Barta bounds for the 4dσ level of NH⁷⁺ at R = 3

An electron in ℝ³ has H = −½Δ − 7/r_A − 1/r_B in atomic units, with A and B fixed 3 apart. With ξ = (r_A+r_B)/3 and η = (r_B−r_A)/3, 4dσ is f(ξ)g(η), where f has one node and g has 2 nodes. We enclose its energy E without any integral.

Bounds are rounded outwards (lower ones down, upper ones up). Gaps come from the printed bounds.

For E = −(2/9)p², 2r_Ar_B(H−E) acts on fg as the sum of
X = −(ξ²−1)∂² − 2ξ∂ + p²(ξ²−1) − 24ξ and Y = −(1−η²)∂² + 2η∂ + p²(1−η²) − 18η.
X's second eigenvalue α and Y's third β grow with p and cancel at 4dσ, so α + β ≥ 0 at some p proves E ≥ −(2/9)p². Barta's inequality, applied between the nodes, keeps them within the ranges of Xf/f and Yg/g for trial functions with the right numbers of nodes. These ratios have poles unless Xf and Yg vanish at the nodes.

From below, take p = 2.9235, t = (ξ−1)/(ξ+1) in [0,1), and f = (ξ+1)^(3.1047) e^(−2.9235ξ)h(t). Then Xf/f has the term (5.847×4.1047 − 24)ξ ≥ 0.0001809, and the rest is −21.2579 − 9.6392t − [t(1−t)²h″ + (1 − 7.4846t − 5.2094t²)h′]/h. Put h = (t−0.13108)exp(∫v dt) with v ≈ 0.3566, which makes Xf vanish at 0.13108. That makes the rest
−13.9856 − 0.5547t + 1.3989t² − 0.1272t³,
whose turning and end values are −13.9856 at t = 0, −14.0416 at 0.20 and −13.2686 at 1. Adding the ξ term's 0.0001809, α ≥ −14.042.
Put g = (η−0.4832)(η−0.9102)exp(∫v dη) with v = ℓ + (η−0.4832)(η−0.9102)(0.0207), where ℓ ≈ 2.9814 − 0.0188η has the least degree that makes Yg vanish at 0.4832 and 0.9102. Then Yg/g = 8.5469 − 18η − 8.5469η² − (1−η²)(8.8955 − 0.2438η + 0.1261η² − 0.0020η³ + 0.0004η⁴) + 2η(2.9905 − 0.0477η + 0.0207η²) − (−14.4016 − 11.7903η + 0.1331η² − 0.0828η³), the last bracket coming from differentiating the factor (η−0.4832)(η−0.9102). That is
14.0530 + 0.0152η − 0.0059η² − 0.1177η³ + 0.1257η⁴ − 0.0020η⁵ + 0.0004η⁶,
whose turning and end values are 14.2776 at η = −1, 14.0509 at −0.20, 14.0551 at 0.23, 14.0502 at 0.68 and 14.0687 at 1. So β ≥ 14.050, α + β ≥ 0.008, and E ≥ −(2/9)(2.9235)² ≥ −1.8994. Here and below, coefficients are shown rounded, but each step and value uses the exact ones.

From above, take p = 2.9, and f = (ξ+1)^(3.137) e^(−2.9ξ)h(t). Then Xf/f has the term (5.8×4.137 − 24)ξ ≤ −0.0054, and the rest is −21.3316 − 9.8408t − [t(1−t)²h″ + (1 − 7.326t − 5.274t²)h′]/h. Put h = (t−0.1326)exp(∫v dt) with v ≈ 0.3215, which makes Xf vanish at 0.1326. That makes the rest
−14.1117 − 1.1136t + 1.2595t² − 0.1034t³,
whose turning and end values are −14.1117 at t = 0, −14.3676 at 0.47 and −14.0691 at 1. Adding the ξ term's −0.0054, α ≤ −14.074.
Put g = (η−0.482)(η−0.91)exp(∫v dη) with v = ℓ + (η−0.482)(η−0.91)(0.08), where ℓ ≈ 2.9722 − 0.0163η has the least degree that makes Yg vanish at 0.482 and 0.91. Then Yg/g = 8.41 − 18η − 8.41η² − (1−η²)(8.9160 − 0.6080η + 0.4975η² − 0.0204η³ + 0.0064η⁴) + 2η(3.0073 − 0.1277η + 0.08η²) − (−14.5280 − 11.5233η + 0.2881η² − 0.32η³)
= 14.0220 + 0.1459η − 0.5349η² − 0.1076η³ + 0.4911η⁴ − 0.0204η⁵ + 0.0064η⁶,
whose turning and end values are 13.9667 at η = −1, 13.8165 at −0.71, 14.0318 at 0.14, 13.9365 at 0.77 and 14.0024 at 1. So β ≤ 14.032, α + β ≤ −0.042, and E ≤ −(2/9)(2.9)² ≤ −1.868.

At p = 2.9235, α's floor −14.042 becomes −18.68 with the node 0.13108 at 0.12108 and −14.94 with the node 0.13108 at 0.14108. At p = 2.9235, β's floor 14.050 becomes 10.02 with the node 0.4832 at 0.4332, 2.24 with the node 0.4832 at 0.5332, −45.24 with the node 0.9102 at 0.8602, −136.33 with the node 0.9102 at 0.9602 and 14.017 without the coefficient 0.0207. Without (ξ+1)^(3.1047), Xf/f would fall like −18.153ξ and give no bound.

Tuning p, the nodes and the polynomials in the two exponents, of the listed degrees in t and η, gives these bounds on E. It starts from a fit to the finite-difference results below. The slack is how far the floors lie under α and β at the true p.
degrees | lower | upper | gap/(−E) | slack under α, β | time
1, 2 | −1.900 | −1.865 | 1.8% | 0.03, 0.03 | 0.1 s
1, 3 | −1.899 | −1.878 | 1.1% | 0.03, 0.01 | 0.1 s
2, 4 | −1.8957 | −1.8936 | 0.11% | 0.006, 0.005 | 0.2 s
2, 5 | −1.8954 | −1.8943 | 0.058% | 0.006, 0.002 | 0.1 s
3, 6 | −1.89476 | −1.89460 | 0.0084% | 5×10⁻⁵, 0.0006 | 0.1 s
4, 8 | −1.894710 | −1.894697 | 0.00069% | 8×10⁻⁶, 5×10⁻⁵ | 0.2 s
5, 10 | −1.89470496 | −1.89470400 | 5.1×10⁻⁵% | <10⁻⁶, 5×10⁻⁶ | 0.2 s

Finite differences, uncertified, give E ≈ −1.89470 and α = −β ≈ −14.05, with f vanishing at t ≈ 0.132 and g vanishing at η ≈ 0.483 and 0.910.